Do the charges −1, −1.1 and 1 bind at masses 1, 1 and 0.1?

In the 3D continuum (ħ = 1), three particles with masses 1, 1 and 0.1 and charges −1, −1.1 and 1 have
H = p₁²/2 + p₂²/2 + 5p₃² + 1.1/r₁₂ − 1/r₁₃ − 1.1/r₂₃.
E is the bottom of the spectrum at zero total momentum, with no exchange symmetry imposed.

Final and intermediate bounds are rounded outwards (lower ones down, upper ones up), with their coefficients rounded in the safe direction. Percentages come from the printed numbers.

1. The threshold. The atom 13 has reduced mass 1/11 and energy −1/22 and the atom 23 has reduced mass 1/11 and energy −0.055, so binding means E < −0.055. Far away, particle 1 feels 1/(10r), so any binding has to come from short distances.

2. One exponential. Any state's mean energy bounds E from above. Put r₁₂ = x + y, r₁₃ = x + z, r₂₃ = y + z, with volume r₁₂r₁₃r₂₃ dx dy dz. For the weight exp(−αx − βy − γz), let Π = αβγ. In units of 1/Π³, the overlap (the integral of 1) is 2(α + β + γ)(αβ + αγ + βγ) − 4Π, and the integral of 1/r₁₂ is 2α²β² + (α + β + γ)Π. By parts, ψ = e^(−F) has ⟨p²⟩ = ⟨∇²F⟩/2. Between two exponentials with exponents a, b and a′, b′ at a particle, its p² gives (a + b)(a′ + b′) − (ab′ + a′b)(1 − cos θ), with θ the angle there, and the integral of 1 − cos θ₁ is 4α²(β + γ). Take ψ = exp(−r₁₂/2 − 13r₂₃/2).
ψ² has (α, β, γ) = (1, 14, 13), Π = 182 and overlap 2·28·209 − 4·182 = 10976. 1/r₁₂ gives 2·14² + 5096 = 5488, 1/r₁₃ gives 2·13² + 5096 = 5434 and 1/r₂₃ gives 2·182² + 5096 = 71344.
Then p₁² gives (1/2)·5488 = 2744, p₂² gives (1/2)·5488 + (13/2)·71344 = 466480 and p₃² gives (13/2)·71344 = 463736. The kinetic energy is (1/2)·2744 + (1/2)·466480 + 5·463736 = 2553292 and the net attraction is −1.1·5488 + 5434 + 1.1·71344 = 77875.6.
Multiplying the exponents by λ gives ⟨H⟩ ≤ 232.625λ² − 7.09508λ. At λ ≈ 0.01525, E ≤ −7.09508²/(4·232.625) ≤ −0.054100. That is 1.6% above −0.055.

3. Two exponentials. Take ψ = φ + χ/2, with φ = exp(−r₁₂ − 14r₂₃) and χ = exp(−12r₁₃ − 4r₂₃).
φ² has (α, β, γ) = (2, 30, 28), Π = 1680 and overlap 2·60·956 − 4·1680 = 108000. 1/r₁₂ gives 2·60² + 100800 = 108000, 1/r₁₃ gives 2·56² + 100800 = 107072 and 1/r₂₃ gives 2·840² + 100800 = 1512000.
Then p₁² gives 108000, p₂² gives 108000 + 14·1512000 = 21276000 and p₃² gives 14·1512000 = 21168000. The kinetic energy is (1/2)·108000 + (1/2)·21276000 + 5·21168000 = 116532000 and the net attraction is −1.1·108000 + 107072 + 1.1·1512000 = 1651472.
φχ has (α, β, γ) = (13, 19, 30), Π = 7410 and overlap 2·62·1207 − 4·7410 = 120028. 1/r₁₂ gives 2·247² + 459420 = 581438, 1/r₁₃ gives 2·390² + 459420 = 763620 and 1/r₂₃ gives 2·570² + 459420 = 1109220. The three 1 − cos θ give 33124, 62092 and 115200.
Then p₁² gives 12·120028 − 12·33124 = 1042848, p₂² gives 60·120028 − 4·62092 = 6953312 and p₃² gives 224·120028 − 168·115200 = 7532672. The kinetic energy is (1/2)·1042848 + (1/2)·6953312 + 5·7532672 = 41661440 and the net attraction is −1.1·581438 + 763620 + 1.1·1109220 = 1344180.2.
χ² has (α, β, γ) = (24, 8, 32), Π = 6144 and overlap 2·64·1216 − 4·6144 = 131072. 1/r₁₂ gives 2·192² + 393216 = 466944, 1/r₁₃ gives 2·768² + 393216 = 1572864 and 1/r₂₃ gives 2·256² + 393216 = 524288.
Then p₁² gives 12·1572864 = 18874368, p₂² gives 4·524288 = 2097152 and p₃² gives 12·1572864 + 4·524288 = 20971520. The kinetic energy is (1/2)·18874368 + (1/2)·2097152 + 5·20971520 = 115343360 and the net attraction is −1.1·466944 + 1572864 + 1.1·524288 = 1635942.4.
Relative to φ², the other two have the weights (56/247)³ ≈ 0.01165395 and (1/4)·(35/128)³ ≈ 0.005111098. The sums are about 110069 for the norm, 117607000 for the kinetic energy and 1675500 for the attraction.
Multiplying the exponents by λ gives ⟨H⟩ ≤ 1068.49λ² − 15.2222λ. At λ ≈ 0.007123, E ≤ −15.2222²/(4·1068.49) ≤ −0.054215.

Result: E ≤ −0.055, the threshold itself. The trial states reach only −0.054215, so they fail to prove binding. Their failure doesn't prove its absence.

Second case. Three particles with masses 1, 1 and 0.1 and charges −1, −0.95 and 1.05 have
H = p₁²/2 + p₂²/2 + 5p₃² + 0.95/r₁₂ − 1.05/r₁₃ − 0.9975/r₂₃.

1. The threshold. The atom 13 has reduced mass 1/11 and energy −441/8800 and the atom 23 has reduced mass 1/11 and energy −159201/3520000, so binding means E < −441/8800 ≈ −0.050114. Far away, particle 2 feels −0.0475/r, which guarantees some binding but not how much.

2. One exponential. Take ψ = exp(−r₁₂/2 − 11r₁₃/2 − r₂₃/2).
ψ² has (α, β, γ) = (12, 2, 12), Π = 288 and overlap 2·26·192 − 4·288 = 8832. 1/r₁₂ gives 2·24² + 7488 = 8640, 1/r₁₃ gives 2·144² + 7488 = 48960 and 1/r₂₃ gives 2·24² + 7488 = 8640.
Then p₁² gives (1/2)·8640 + (11/2)·48960 = 273600, p₂² gives (1/2)·8640 + (1/2)·8640 = 8640 and p₃² gives (11/2)·48960 + (1/2)·8640 = 273600. The kinetic energy is (1/2)·273600 + (1/2)·8640 + 5·273600 = 1509120 and the net attraction is −0.95·8640 + 1.05·48960 + 0.9975·8640 = 51818.4.
Multiplying the exponents by λ gives ⟨H⟩ ≤ 170.870λ² − 5.86711λ. At λ ≈ 0.01717, E ≤ −5.86711²/(4·170.870) ≤ −0.050364. That is 0.50% below −441/8800.

3. Two exponentials. Take ψ = φ + 0.9χ, with φ = exp(−3r₁₃ − 7r₂₃) and χ = exp(−r₁₂ − 7r₁₃ − r₂₃).
φ² has (α, β, γ) = (6, 14, 20), Π = 1680 and overlap 2·40·484 − 4·1680 = 32000. 1/r₁₂ gives 2·84² + 67200 = 81312, 1/r₁₃ gives 2·120² + 67200 = 96000 and 1/r₂₃ gives 2·280² + 67200 = 224000.
Then p₁² gives 3·96000 = 288000, p₂² gives 7·224000 = 1568000 and p₃² gives 3·96000 + 7·224000 = 1856000. The kinetic energy is (1/2)·288000 + (1/2)·1568000 + 5·1856000 = 10208000 and the net attraction is −0.95·81312 + 1.05·96000 + 0.9975·224000 = 246993.6.
φχ has (α, β, γ) = (11, 9, 18), Π = 1782 and overlap 2·38·459 − 4·1782 = 27756. 1/r₁₂ gives 2·99² + 67716 = 87318, 1/r₁₃ gives 2·198² + 67716 = 146124 and 1/r₂₃ gives 2·162² + 67716 = 120204. The three 1 − cos θ give 13068, 9396 and 25920.
Then p₁² gives 24·27756 − 3·13068 = 626940, p₂² gives 14·27756 − 7·9396 = 322812 and p₃² gives 80·27756 − 52·25920 = 872640. The kinetic energy is (1/2)·626940 + (1/2)·322812 + 5·872640 = 4838076 and the net attraction is −0.95·87318 + 1.05·146124 + 0.9975·120204 = 190381.59.
χ² has (α, β, γ) = (16, 4, 16), Π = 1024 and overlap 2·36·384 − 4·1024 = 23552. 1/r₁₂ gives 2·64² + 36864 = 45056, 1/r₁₃ gives 2·256² + 36864 = 167936 and 1/r₂₃ gives 2·64² + 36864 = 45056.
Then p₁² gives 45056 + 7·167936 = 1220608, p₂² gives 45056 + 45056 = 90112 and p₃² gives 7·167936 + 45056 = 1220608. The kinetic energy is (1/2)·1220608 + (1/2)·90112 + 5·1220608 = 6758400 and the net attraction is −0.95·45056 + 1.05·167936 + 0.9975·45056 = 178472.96.
Relative to φ², the other two have the weights 1.8·(280/297)³ ≈ 1.508264 and 0.81·(105/64)³ ≈ 3.576951. The sums are about 158108 for the norm, 41679600 for the kinetic energy and 1172530 for the attraction.
Multiplying the exponents by λ gives ⟨H⟩ ≤ 263.615λ² − 7.41600λ. At λ ≈ 0.01407, E ≤ −7.41600²/(4·263.615) ≤ −0.052156.

Result: E ≤ −0.052156. The system is bound by at least 0.052156 − 441/8800 ≥ 0.002042, or about 4.1% of the atom's binding energy. A large basis gives −0.055586 (uncertified), so the proof finds about 37% of the binding.
Step 3's state has ⟨1/r₁₂⟩ ≤ 0.0333, ⟨1/r₁₃⟩ ≈ 0.0816 and ⟨1/r₂₃⟩ ≈ 0.0504. So it stays below −441/8800 while the coefficient of 1/r₁₂ is under 0.95 + 0.002042/0.0333 ≥ 1.011.